Order of two Bloch levels at Γ in a hexagonal lattice with space group P6₃/m

A particle in the infinite continuum has H = −∇² + V, with

V = −0.2 C₁ + 0.1 C₂ − 0.1 C₃
C₁ = [sin x − sin y − sin(x − y)] sin z
C₂ = cos(2x − y) + cos(x − 2y) + cos(x + y)
C₃ = [sin(2x − y) − sin(x − 2y) − sin(x + y)] sin z

The coordinates are the phases bᵢ·r of the cell's reciprocal basis, so ∇² = ∂x² + ∂x∂y + ∂y² + 0.5∂z², with energies in units of ħ²b₁²/2m. Reciprocal vectors G = (h, j, l) have integer entries, and |G|² = h² + hj + j² + 0.5l².

At Bloch vector k = (0, 0, 0), sector A is odd under (x, y, z) → (−x, −y, −z) and (x − y, x, z + π). Sector B is even under (−x, −y, −z), and odd under (−x + y, −x, −z + π). Bound their lowest levels, E_A and E_B, and Δ = E_B − E_A.

Bounds are rounded outwards (lower ones down, upper ones up), and each term in a sum's upper bound is rounded up. Percentages and bounds on Δ come from the printed numbers.

Term by term V ≥ −(0.2×3 + 0.1×3 + 0.1×3) = −1.2, and subdividing the cell proves V ≥ v = −0.485.

Sector A has symmetrized waves of kinetic energy 0.5, 1, 1.5, …, of which six are needed.

function | kinetic energy t | mean square
f₁ = sin z | 0.5 | 1/2
f₂ = sin x − sin y − sin(x − y) | 1 | 3/2
f₃ = sin(2x − y) − sin(x − 2y) − sin(x + y) | 3 | 3/2
f₄ = [sin x − sin y − sin(x − y)] cos 2z | 3 | 3/4
f₅ = [cos(2x − y) + cos(x − 2y) + cos(x + y)] sin z | 3.5 | 3/4
f₆ = [sin(2x − y) − sin(x − 2y) − sin(x + y)] cos 2z | 5 | 3/4

C₁f₁ = (1/2) f₂ − (1/2) f₄
C₂f₁ = f₅
C₃f₁ = (1/2) f₃ − (1/2) f₆
Vf₁ = −0.1 f₂ − 0.05 f₃ + 0.1 f₄ + 0.1 f₅ + 0.05 f₆

So f₁ has energy θ = 0.5, and squared couplings (after normalization) w₂ = 0.1²×3 = 0.03, w₃ = 0.05²×3 = 0.0075, w₄ = 0.1²×(3/2) = 0.015, w₅ = 0.1²×(3/2) = 0.015 and w₆ = 0.05²×(3/2) = 0.00375. Orthogonal to f₁, H ≥ t + v ≥ 1 − 0.485 = 0.515. By the Schur complement, any E below 0.515 with Σ w/(t + v − E) ≤ θ − E is a lower bound. At E = 0.32 the sum is 0.03/0.195 + 0.0225/2.195 + 0.015/2.695 + 0.00375/4.195 ≤ 0.154 + 0.011 + 0.006 + 0.001 = 0.172, and θ − E = 0.18, so E_A ≥ 0.32. Temple's inequality, with variance Σw = 0.07125 and the second level at least 0.515, gives 0.5 − 0.07125/0.015 ≥ −4.25. V averages 0.1 in f₂, so f₁ + u f₂ has energy (0.5 − 0.6 u + 3.3 u²)/(1 + 3 u²), and u = 0.15 gives E_A ≤ 0.46.

Sector B starts at t = 0.5, 1.5, 3, …, of which four are needed.

function | t | mean square
g₁ = cos z | 0.5 | 1/2
g₂ = [sin x − sin y − sin(x − y)] sin 2z | 3 | 3/4
g₃ = [cos(2x − y) + cos(x − 2y) + cos(x + y)] cos z | 3.5 | 3/4
g₄ = [sin(2x − y) − sin(x − 2y) − sin(x + y)] sin 2z | 5 | 3/4

C₁g₁ = (1/2) g₂
C₂g₁ = g₃
C₃g₁ = (1/2) g₄
Vg₁ = −0.1 g₂ + 0.1 g₃ − 0.05 g₄

Here θ = 0.5, and w₂ = 0.1²×(3/2) = 0.015, w₃ = 0.1²×(3/2) = 0.015 and w₄ = 0.05²×(3/2) = 0.00375. E must stay below 1.5 − 0.485 = 1.015. At E = 0.485 the sum is 0.015/2.03 + 0.015/2.53 + 0.00375/4.03 ≤ 0.0074 + 0.0060 + 0.0010 = 0.0144, and θ − E = 0.015, so E_B ≥ 0.485. Temple's inequality, with variance Σw = 0.03375, gives 0.5 − 0.03375/0.515 ≥ 0.434. V averages 0.1 in g₂, so g₁ + u g₂ has energy (0.5 − 0.3 u + 4.65 u²)/(1 + 1.5 u²), and u = 0.038 gives E_B ≤ 0.495.

So far 0.025 ≤ Δ ≤ 0.175, which already puts A lower. Now let P project on a sector's n functions of least kinetic energy, listed above or not. Ritz's upper bound ignores the rest. Schur's lower bound keeps the couplings to them, but lowers V to −0.485 among them. Aronszajn's lowers W = V + 0.485 ≥ 0 to WP(PWP)⁻¹PW, and also bounds the second level, which Temple's inequality needs.

sector | n | Ritz (upper) | Schur | Aronszajn | Temple | (upper − best lower)/splitting | time
A | 1 | 0.50 | 0.32 | 0.35 | 0.14 | 312% | 4 ms
A | 3 | 0.453 | 0.438 | 0.438 | 0.400 | 31% | 4 ms
A | 7 | 0.4419 | 0.4406 | 0.4406 | 0.4343 | 2.7% | 4 ms
A | 17 | 0.4407842 | 0.4407764 | 0.4407764 | 0.4406801 | 0.016% | 5 ms
A | 38 | 0.44077689 | 0.44077684 | 0.44077684 | 0.44077599 | 0.00010% | 7 ms
B | 1 | 0.500 | 0.485 | 0.486 | 0.434 | 29% | 4 ms
B | 3 | 0.4943 | 0.4877 | 0.4878 | 0.4780 | 14% | 4 ms
B | 7 | 0.488858 | 0.488827 | 0.488827 | 0.488692 | 0.065% | 4 ms
B | 16 | 0.4888338 | 0.4888303 | 0.4888303 | 0.4888044 | 0.0073% | 4 ms
B | 37 | 0.48883050 | 0.48883049 | 0.48883049 | 0.48883047 | 2.1×10⁻⁵% | 6 ms

Hence 0.04805360 ≤ Δ ≤ 0.04805366, and A is lower. Among all the levels at this k (uncertified), E_A is band 2 and E_B is band 3.

First-order perturbation theory gives Δ = 0, missing the splitting. Second order gives 0.5 − 0.03/0.5 − 0.0225/2.5 − 0.015/3 − 0.00375/4.5 ≈ 0.42517 for A, which is provably too low, by about 32% of |Δ|. For B it gives 0.5 − 0.015/2.5 − 0.015/3 − 0.00375/4.5 ≈ 0.48817, which is provably too low, by about 1.4% of |Δ|.

Against E_A ≈ 0.4407768, at n = 7 the Ritz value, 0.4418064, is 0.0010296 too high and the Schur bound, 0.4406843, is 0.0000925 too low. The omitted part of the state has mean kinetic energy 5.2 and mean potential −0.11 (uncertified), where the bound assumes −0.485. Giving every omitted function the least of their kinetic energies, 4.5, makes the Schur bound 0.4404512, which multiplies its error by 3.5. Using the floor −1.2 instead makes the Schur bound 0.4404537, which multiplies its error by 3.5.